A one-dimensional cluster ABC with contact forces

The real line holds one particle A of mass 4, one particle B of mass 1 and one particle C of mass 4. H = Σpᵢ²/2mᵢ + Σgᵢⱼδ(xᵢ − xⱼ) over three pairs (ħ = 1), where g(AB) = −1, g(AC) = −1 and g(BC) = −4. Is ABC stable, and where is the bottom E of its spectrum?

Decimal bounds, including those on the margin of stability, are rounded outwards (lower ones down, upper ones up). Percentages come from the printed bounds.

A pair of reduced mass μ has the cusp exp(−κ|x|), with κ = −μg: κ(AB) = 1 × 4/5 = 4/5, κ(AC) = 1 × 2 = 2 and κ(BC) = 4 × 4/5 = 16/5. So AB is bound at −½ × 4/5 × 1 = −2/5, AC is bound at −½ × 2 × 1 = −1 and BC is bound at −½ × 16/5 × 4 = −32/5.

Hall–Post: the internal kinetic energy is the sum of the pairs' relative ones with weights (mᵢ + mⱼ)/9, and each weight divides that pair's energy. That gives E ≥ −(2/5)/(5/9) − 1/(8/9) − (32/5)/(5/9) = −2673/200 = −13.3650.

Barta: E is at least the least Hψ/ψ of any positive ψ. The product ψ of the three cusps cancels every δ, and decays in each gap at the rate a = Σκ of the pairs spanning it. With vᵢ = −∂ᵢ ln ψ/mᵢ, the three orderings up to reflection have
ordering | a | v | Hψ/ψ = −Σ½mv² | probability
ABC | 14/5, 26/5 | −7/10, −12/5, 13/10 | −49/50 − 72/25 − 169/50 = −181/25 | 1/3
ACB | 14/5, 4 | −7/10, −3/10, 4 | −49/50 − 9/50 − 8 = −229/25 | 13/30
BAC | 4, 26/5 | −4, −3/10, 13/10 | −8 − 9/50 − 169/50 = −289/25 | 7/30
The least value, in BAC, proves E ≥ −289/25 = −11.5600. The probabilities go as 1/Πa, and averaging gives E ≤ −227/25 = −9.0800.

The v need not be a gradient. Squaring ∂ᵢ + mᵢvᵢ proves E ≥ −max Σ½mv² whenever the separation speeds of two neighbours, before and after their exchange, add up to at least −2g: 2 for AB, 2 for AC and 8 for BC. The optimum rounds to this, with v reversed and negated in mirror images.
ordering | v | Σ½mv²
ABC | −0.96, −2.3, 1.54 | 9.2314
ACB | −0.8, −0.2, 3.96 | 9.2008
BAC | −3.59, −0.25, 1.15 | 9.21405
In ACB, for instance, AC has 0.6 + 1.4 = 2 with CAB and CB has 4.16 + 3.84 = 8 with ABC. Hence E ≥ −9.2314.

For an upper bound, let the rate in a gap depend freely on the two groups that it separates: a = 3.2 for A–BC, 3.9 for B–AC and 5.4 for C–AB.
ordering | probability | v | Σ½mv² | contacts Σga
ABC | 0.3120 | −0.8, −2.2, 1.35 | 7.345 | −3.2 − 21.6 = −24.8
ACB | 0.4320 | −0.8, −0.175, 3.9 | 8.946 | −3.2 − 15.6 = −18.8
BAC | 0.2560 | −3.9, −0.375, 1.35 | 11.53 | −3.9 − 5.4 = −9.3
The unrounded entries give E ≤ −9.1315, and sums of 3, 8 and 24 such functions give −9.1403, −9.1552 and −9.1608 (0.39 s).

Against E ≤ −9.1608, relative gaps are 46% for Hall–Post, 26% for Barta and 0.57% for the unrounded v, whose bound is −9.2132 (9 ms). Uncertified, the optimum's multipliers (and the trial state) give probability 0.428 (0.428) to ACB, 0.276 (0.300) to ABC and 0.296 (0.272) to BAC, while ⟨δ⟩ is 2.12 (2.03) for AB, 2.72 (2.78) for AC and 3.39 (3.38) for BC.

Thresholds are −32/5 for A + BC, −1 for B + AC and −2/5 for C + AB. So ABC is stable, by at least 2.7608 and at most 2.8132, against A + BC.